Three lower bounds compared for a linear rotor in an axial field

(a) A linear rotor has H = L² + V with V = 6 cos θ + cos²θ − 2 cos³θ, in units of its rotational constant. E₀ is its lowest energy with L_z = 2. Bound E₀ by a solvable potential, by a factorization and by Temple's inequality.
(b) As in (a), with V = 6 cos θ + 4 cos²θ − 2 cos³θ.

Bounds are rounded outwards (lower ones down, upper ones up), and energy variances are rounded up. Gaps, percentages and ratios of misses come from the rounded numbers as printed.

(a) Writing ψ = f(θ) sin²θ e^(2iϕ) turns H into −∇² + V on f, where ∇²f = f″ + 5f′ cot θ, with weight sin⁵θ, and V gains the constant 6. With c = cos θ ∈ [−1, 1] and the constant 6 included, V = −2c³ + c² + 6c + 6.

Without V, level n is n(n + 5). Since
  V − 14/5 = −2c³ + c² + 6c + 16/5 = (c + 5/6)²(13/3 − 2c) + (c/6 + 103/540) ≥ 0
min–max gives E₀ ≥ 14/5.

For real W(θ), integrating ‖f′ + Wf‖² by parts gives H = A†A + U, with A = d/dθ + W and U = V + div W − W², where div W = W′ + 5W cot θ. As A†A ≥ 0, E₀ ≥ inf U, and a number lies under U if the difference can be written with no negative term. With W = (bc² + a) sin θ, U = b²c⁶ + (2ab − b²)c⁴ + (8b − 2)c³ + (a² − 2ab + 1)c² + (6a − 2b + 6)c + 6 − a², and inf U is largest near a = −0.765 and b = 0.372. For W = (2c²/5 − 4/5) sin θ,
  div W = 16c³/5 − 28c/5 and W² = −4c⁶/25 + 4c⁴/5 − 32c²/25 + 16/25
  U = 4c⁶/25 − 4c⁴/5 + 6c³/5 + 57c²/25 + 2c/5 + 134/25
  U − 85/16 = (c + 1/10)²[(c + 1)[(1 − c)[(c + 1)(24/125 − 4c/25) + 277/625] + 4148/3125] + 669/12500] + (17087/625000 − 5253c/312500) ≥ 0
so E₀ ≥ 85/16 = 5.3125.

Let E₁ be the next level in this sector. Without V, level n is n(n + 5). Since
  V − 14/5 = −2c³ + c² + 6c + 16/5 = (c + 5/6)²(13/3 − 2c) + (c/6 + 103/540) ≥ 0
min–max gives E₁ ≥ 6 + 14/5 = 44/5. If E₁ ≥ ρ, then (H − E₀)(H − ρ) ≥ 0, so a state of mean energy η < ρ and variance σ² gives Temple's bounds η − σ²/(ρ − η) ≤ E₀ ≤ η.

For f = 1 − 5c/6 + c²/6, (H − 6)f = −c⁵/3 + 11c⁴/6 − 11c³/6 − 5c²/3 + c − 1/3. Averaging over the normalized measure, ⟨cⁿ⁺²⟩/⟨cⁿ⟩ = (n + 1)/(n + 7) and odd moments vanish, so ⟨c²⟩ = 1/7, ⟨c⁴⟩ = 1/21, ⟨c⁶⟩ = 5/231, ⟨c⁸⟩ = 5/429 and ⟨c¹⁰⟩ = 1/143. Then
  ‖f‖² = ⟨c⁴/36 − 5c³/18 + 37c²/36 − 5c/3 + 1⟩ = 1/756 + 37/252 + 1 = 31/27
  (f, (H − 6)f) = ⟨−c⁷/18 + 7c⁶/12 − 13c⁵/6 + 37c⁴/12 − 5c³/18 − 23c²/9 + 23c/18 − 1/3⟩ = 5/396 + 37/252 − 23/63 − 1/3 = −83/154
  ‖(H − 6)f‖² = ⟨c¹⁰/9 − 11c⁹/9 + 55c⁸/12 − 101c⁷/18 − 41c⁶/12 + 10c⁵ − 19c⁴/9 − 19c³/9 + 19c²/9 − 2c/3 + 1/9⟩ = 1/1287 + 25/468 − 205/2772 − 19/189 + 19/63 + 1/9 = 1129/3861
so η = 6 + (−83/154)/(31/27) = 26403/4774 and σ² = (1129/3861)/(31/27) − (2241/4774)² < 0.0344. Thus E₀ ≥ 26403/4774 − 0.0344/(44/5 − 26403/4774) > 5.5200.

So 5.5200 ≤ E₀ ≤ 5.5306, a gap of 0.12% of the height above the bottom of the well (8.68). Numerically (uncertified) E₀ ≈ 5.52913. On the same scale the lower bounds 2.8000, 5.3125 and 5.5200 miss it by 31%, 2.5% and 0.11%, and the upper by 0.017%. Here Temple's inequality comes 0.21663/0.00913 ≈ 24 times closer than the factorization.

(b) With c = cos θ ∈ [−1, 1] and the constant 6 included, V = −2c³ + 4c² + 6c + 6.

Without V, level n is n(n + 5). Since
  V − 21/5 = −2c³ + 4c² + 6c + 9/5 = (c + 1/2)²(4 − 2c) + 2(c + 5/8)² + 3/160 ≥ 0
min–max gives E₀ ≥ 21/5.

With W = a sin θ, U = −2c³ + (a² + 4)c² + (6a + 6)c + 6 − a², and inf U is largest near a = −0.651. For W = −(1/2) sin θ,
  div W = −3c and W² = 1/4 − c²/4
  U = −2c³ + 17c²/4 + 3c + 23/4
  U − 21/4 = −2c³ + 17c²/4 + 3c + 1/2 = (c + 1/4)²(47/12 − 2c) + (4/3)(c + 7/16)² ≥ 0
so E₀ ≥ 21/4 = 5.25.

Without V, level n is n(n + 5). Since
  V − 25/6 = −2c³ + 4c² + 6c + 11/6 = (c + 1/2)²(5 − 2c) + (c + 3/4)² + 1/48 ≥ 0
min–max gives E₁ ≥ 6 + 25/6 = 61/6.

For f = 1 − 3c/4, (H − 6)f = 3c⁴/2 − 5c³ − c²/2 + 3c/2. Averaging over the normalized measure, ⟨cⁿ⁺²⟩/⟨cⁿ⟩ = (n + 1)/(n + 7) and odd moments vanish, so ⟨c²⟩ = 1/7, ⟨c⁴⟩ = 1/21, ⟨c⁶⟩ = 5/231 and ⟨c⁸⟩ = 5/429. Then
  ‖f‖² = ⟨9c²/16 − 3c/2 + 1⟩ = 9/112 + 1 = 121/112
  (f, (H − 6)f) = ⟨−9c⁵/8 + 21c⁴/4 − 37c³/8 − 13c²/8 + 3c/2⟩ = 1/4 − 13/56 = 1/56
  ‖(H − 6)f‖² = ⟨9c⁸/4 − 15c⁷ + 47c⁶/2 + 19c⁵/2 − 59c⁴/4 − 3c³/2 + 9c²/4⟩ = 15/572 + 235/462 − 59/84 + 9/28 = 1849/12012
so η = 6 + (1/56)/(121/112) = 728/121 and σ² = (1849/12012)/(121/112) − (2/121)² < 0.143. Thus E₀ ≥ 728/121 − 0.143/(61/6 − 728/121) > 5.982.

So 5.982 ≤ E₀ ≤ 6.017, a gap of 0.45% of the height above the bottom of the well (7.77). Numerically (uncertified) E₀ ≈ 6.0103. On the same scale the lower bounds 4.200, 5.250 and 5.982 miss it by 23%, 9.8% and 0.36%, and the upper by 0.086%. Here Temple's inequality comes 0.7603/0.0283 ≈ 27 times closer than the factorization.